Six-state clock model on the close-packed bilayer, with J₁, J₁′ and J₂

The infinite close-packed bilayer consists of the integer points (x, y, z) with z = 0 or 1 and x − y ≡ z mod 3, with metric R² = x² + xy + y² + 2z². Each site has an angle φ that is a multiple of 60°, and H = Σ 2J cos(φᵢ − φⱼ), counting each pair once, with couplings labelled by symmetry class.

class | R² | example | pairs per site
1 | 3 | (0,0,0) to (1,1,0), Δz = 0 | 3
1′ | 3 | (0,0,0) to (1,0,1), Δz = ±1 | 3/2
2 | 6 | (0,0,0) to (0,2,1) | 3/2

Bound the ground-state energy per site, E₀, for (J₁, J₁′, J₂) = (1, 1, 1), (3, −1, −1) and (1, 1, −1).

With spatial averages C = ⟨2cos(φᵢ − φⱼ)⟩, the energy per site is E = 3J₁C₁ + (3/2)J₁′C₁′ + (3/2)J₂C₂. An inequality that holds in every state of a small cluster can be averaged over all the cluster's symmetry images. That makes it a linear constraint on these moments in any configuration, periodic or not. Below, a, b, c, … are the values on a cluster's sites, in order, and brackets give the classes of their pairs. Each step adds a constraint that the last optimum violates, and minimizes E again. The steps were picked from a wider search, with the final certificate known.

For (1, 1, 1), E = 3C₁ + (3/2)C₁′ + (3/2)C₂. Term by term, E ≥ −12 at the moments (C₁, C₁′, C₂) = (−2, −2, −2).
On the equilateral triangle a (0,0,0), b (1,1,0), c (−1,2,0) [all pairs in class 1], with [ab] for 2cos(a − b), [ab] + [ac] + [bc] ≥ −3 in all 6³ states, so L₁ = 1 + C₁ ≥ 0. It was −1 at the last optimum; now linear programming gives E ≥ −9 at (−1, −2, −2).
On the right triangle a (0,0,0), b (1,1,0), c (0,2,1) [ab in class 1; bc in 1′; ac in 2], [ab] + 2[ac] + [bc] ≥ −4 in all 6³ states, so L₂ = 4 + C₁ + C₁′ + 2C₂ ≥ 0. It was −3; now E ≥ −27/4 at (−1, −2, −1/2).
On (0,0,0), (1,1,0), (1,0,1) [ab in 1; ac, bc in 1′], 2[ab] + 3[ac] + 3[bc] ≥ −8 in all 6³ states, so L₃ = 4 + C₁ + 3C₁′ ≥ 0. It was −3; now E ≥ −6 at (−1, −1, −1).
On a (0,0,0), b (1,1,0), c (−1,2,0), d (1,0,1), e (0,2,1), add these lines, whose means follow the arrows:
  2([ac] + [de]) + [ab] + [bc] → 6C₁
  2([ad] + [ce]) + [bd] + [be] → 6C₁′
  2([ae] + [cd]) → 4C₂
Over 6⁵ states the least sum is −8, so L₄ = 4 + 3C₁ + 3C₁′ + 2C₂ ≥ 0. It was −4; now E ≥ −9/2 at (−1, 1, −2).
On the regular tetrahedron a (2,−1,0), b (0,0,0), c (1,1,0), d (1,0,1) [ab, ac, bc in 1; ad, bd, cd in 1′], 2[ab] + 2[ac] − [ad] + 2[bc] − [bd] − [cd] ≥ −6 in all 6⁴ states, so L₅ = 2 + 2C₁ − C₁′ ≥ 0. It was −1; now E ≥ −4 at (−2/3, 2/3, −2).
The certificate is E + 4 = (2/3)L₄ + (1/2)L₅ + (1/6)(2 + C₂), in which no term is negative. From above, a search of periodic cells suggests φ = 300° where x + y + z ≡ 0 mod 2; otherwise φ = 120° (4-site cell). Per cell 2cos(φᵢ − φⱼ) sums to −8 over 12, 4 over 6 and −12 over 6 pairs, which matches the optimum, so E₀ = −4.
Relative to the ordering energy (a uniformly random configuration’s energy minus this one’s), 4, the gap went 200%, 125%, 69%, 50%, 13%, 0, and dropping one constraint reopens it to 50% (L₄) or 13% (L₅). For general couplings the multipliers are (J₁ + J₁′)/3 on L₄, (2J₁ − J₁′)/2 on L₅ and (9J₂ − 4J₁ − 4J₁′)/6 on (2 + C₂). Varying J₁′ alone, the proof holds for −1 ≤ J₁′ ≤ 5/4.

For (3, −1, −1), E = 9C₁ − (3/2)C₁′ − (3/2)C₂. With L₁ to L₅, E ≥ −12 at (−1, 0, 2).
On the sites of L₂, [ab] − 2[ac] − [bc] ≥ −4 in all 6³ states, so L₆ = 4 + C₁ − C₁′ − 2C₂ ≥ 0. It was −1; now E ≥ −45/4 at (−1, 0, 3/2).
On the regular octahedron a (0,0,0), b (1,1,0), c (−1,2,0), d (1,0,1), e (−1,1,1), f (0,2,1), add:
  [ab] + [ac] + [bc] + [de] + [df] + [ef] → 6C₁
  −([ad] + [ae] + [bd] + [bf] + [ce] + [cf]) → −6C₁′
  −([af] + [be] + [cd]) → −3C₂
Over 6⁶ states the least sum is −6, so L₇ = 2 + 2C₁ − 2C₁′ − C₂ ≥ 0. It was −3/2; now E ≥ −21/2 at (−1, −1, 2).
On the sites of L₅, 2[ab] + 2[ac] + [ad] + 2[bc] + [bd] + [cd] ≥ −6 in all 6⁴ states, so L₈ = 2 + 2C₁ + C₁′ ≥ 0. It was −1; now E ≥ −9 at (−1, 0, 0).
The certificate is E + 9 = (3/4)L₅ + (3/2)L₇ + (9/4)L₈. Take φ = 300° where y ≡ 0 mod 3; φ = 180° for 2; otherwise φ = 60° (6-site cell). Per cell 2cos(φᵢ − φⱼ) sums to −18 over 18, 0 over 9 and 0 over 9 pairs, which matches the optimum, so E₀ = −9.
Relative to the ordering energy, 9, the gap went 33%, 25%, 17%, 0, and dropping one constraint reopens it to 25% (L₇) or 17% (L₈). Dropping just L₅ costs nothing. The simpler choice of φ = 300° where x + y ≡ 0 mod 2; otherwise φ = 120° (4-site cell) has moments (−2/3, −2/3, 2), so the certificate's nonzero term is L₅ = 4/3, and it lies (3/4)·(4/3) = 1 above the lower bound.

For (1, 1, −1), E = 3C₁ + (3/2)C₁′ − (3/2)C₂. With L₁ to L₈, E ≥ −6 at (−2/3, −2/3, 2).
The certificate is E + 6 = (3/2)L₈ + (3/2)(2 − C₂). Take φ = 300° where x + y ≡ 0 mod 2; otherwise φ = 120° (4-site cell). Per cell 2cos(φᵢ − φⱼ) sums to −8 over 12, −4 over 6 and 12 over 6 pairs, which matches the optimum, so E₀ = −6.
Relative to the ordering energy, 6, dropping one constraint reopens the gap to 25% (L₈). For general couplings the multipliers are (J₁ − J₁′)/2 on L₇, (2J₁ + J₁′)/2 on L₈ and (J₁′ − J₁ − 3J₂)/2 on (2 − C₂). Varying J₂ alone, the proof holds for J₂ ≤ 0. Above 0 the structure is beaten by φ = 300° where y ≡ 0 mod 3; φ = 180° for 2; otherwise φ = 60° (6-site cell), with moments (−1, 0, 0).

The searches whose results were kept took 0.2 s.